Model of an ion on its carrier and first blue sideband: fifth level of a sector

A doublet (σz = ±1, σ₊ = σ₋† = |↑⟩⟨↓|) couples to an untruncated oscillator a. In units of a's quantum,
H = a†a + 0.1σz + (σ₊ + σ₋) + 0.8(a†σ₊ + aσ₋).
Enclose the fifth-lowest eigenvalue E among the states that H connects to |0,↑⟩ (no quanta).

Bounds are rounded outwards (lower ones down, upper ones up). Gaps come from the printed numbers.

aσ₋ annihilates |0,↑⟩, and σ₋ and a†σ₊ alternately generate |0,↑⟩, |0,↓⟩, |1,↑⟩, |1,↓⟩, |2,↑⟩, …. In this chain d(n) = ⟨n|H|n⟩ and β(n) = ⟨n−1|H|n⟩², counting sites from 0.
|j,↑⟩: d(2j) = j + 0.1, β(2j) = 0.64j.
|j,↓⟩: d(2j+1) = j − 0.1, β(2j+1) = 1.
Thus d = 0.1, −0.1, 1.1, 0.9, 2.1, 1.9, 3.1, 2.9, … and β = 0, 1, 0.64, 1, 1.28, 1, 1.92, 1, ….

For any weight q > 0, a link can lower the energy by at most qψ(n)² + (β/q)ψ(n−1)², by a completed square. So H ≥ diag R, with R(n) = d(n) − q(n) − β(n+1)/q(n+1) and q(0) = 0. For the tail, q(2j) = 0.5j and q(2j+1) = 1 give
R(2j) = j + 0.1 − 0.5j − 1 = 0.5j − 0.9,
R(2j+1) = j − 0.1 − 1 − 1.28 = j − 2.38.
Beyond site 13, R(n) ≥ R(14) = 2.6 ≥ x = 1.442, so there the pivots of H − x, eliminated inwards by p(n) = d(n) − x − β(n+1)/p(n+1), are at least q(n). From q(14) = 3.5, rounding down:
p(13): 4.458 − 4.48/3.5 → 3.178
p(12): 4.658 − 1/3.178 → 4.343
p(11): 3.458 − 3.84/4.343 → 2.573
p(10): 3.658 − 1/2.573 → 3.269
p(9): 2.458 − 3.2/3.269 → 1.479
p(8): 2.658 − 1/1.479 → 1.981
p(7): 1.458 − 2.56/1.981 → 0.165
p(6): 1.658 − 1/0.165 → −4.403
p(5): 0.458 + 1.92/4.403 → 0.894
p(4): 0.658 − 1/0.894 → −0.461
p(3): −0.542 + 1.28/0.461 → 2.234
p(2): −0.342 − 1/2.234 → −0.79
p(1): −1.542 + 0.64/0.79 → −0.732
p(0): −1.342 + 1/0.732 → 0.024
With four negative pivots, Sylvester's law of inertia allows at most four levels below x, so E ≥ 1.442.

Cutting the chain after site 13 can only raise each level (Ritz). At x = 1.445, rounding up:
p(13): 4.455 → 4.455
p(12): 4.655 − 1/4.455 → 4.431
p(11): 3.455 − 3.84/4.431 → 2.589
p(10): 3.655 − 1/2.589 → 3.269
p(9): 2.455 − 3.2/3.269 → 1.477
p(8): 2.655 − 1/1.477 → 1.978
p(7): 1.455 − 2.56/1.978 → 0.161
p(6): 1.655 − 1/0.161 → −4.556
p(5): 0.455 + 1.92/4.556 → 0.877
p(4): 0.655 − 1/0.877 → −0.485
p(3): −0.545 + 1.28/0.485 → 2.095
p(2): −0.345 − 1/2.095 → −0.822
p(1): −1.545 + 0.64/0.822 → −0.766
p(0): −1.345 + 1/0.766 → −0.039
Five are negative, so E < 1.445.

Likewise, with more digits and enough sites to converge, for levels 1 to 6:
level | uncoupled | lower | upper
1 | −0.1 | −1.2245 | −1.2244
2 | 0.1 | −0.3552 | −0.3551
3 | 0.9 | 0.4732 | 0.4733
4 | 1.1 | 0.9016 | 0.9017
5 | 1.9 | 1.4433 | 1.4434
6 | 2.1 | 1.9457 | 1.9458
Levels 3 and 4 stay at least 0.428 apart.

Levels 4 to 6 have the mean spacing D ≈ 0.522. Each row is a separate certificate, whose pivots keep more digits than the worked ones.
last site kept | lower (pivots) | upper (chain cut there) | gap/D | time
4 | −0.38 (tail) | 2.98 | 6.4 | 3 ms
6 | 0.62 (tail) | 1.92 | 2.5 | 3 ms
8 | 1.35 | 1.58 | 0.44 | 3 ms
10 | 1.418 | 1.453 | 0.067 | 3 ms
13 | 1.443284 | 1.443364 | 1.5e-4 | 3 ms
16 | 1.443319371 | 1.443319436 | 1.2e-7 | 3 ms
(tail): set by the least R further out.

The uncertified eigenvector's largest weights are 33% on |3,↓⟩, 21% on |4,↑⟩ and 10% on |4,↓⟩, with ⟨a†a⟩ ≈ 2.81 and ⟨σz⟩ ≈ −0.175.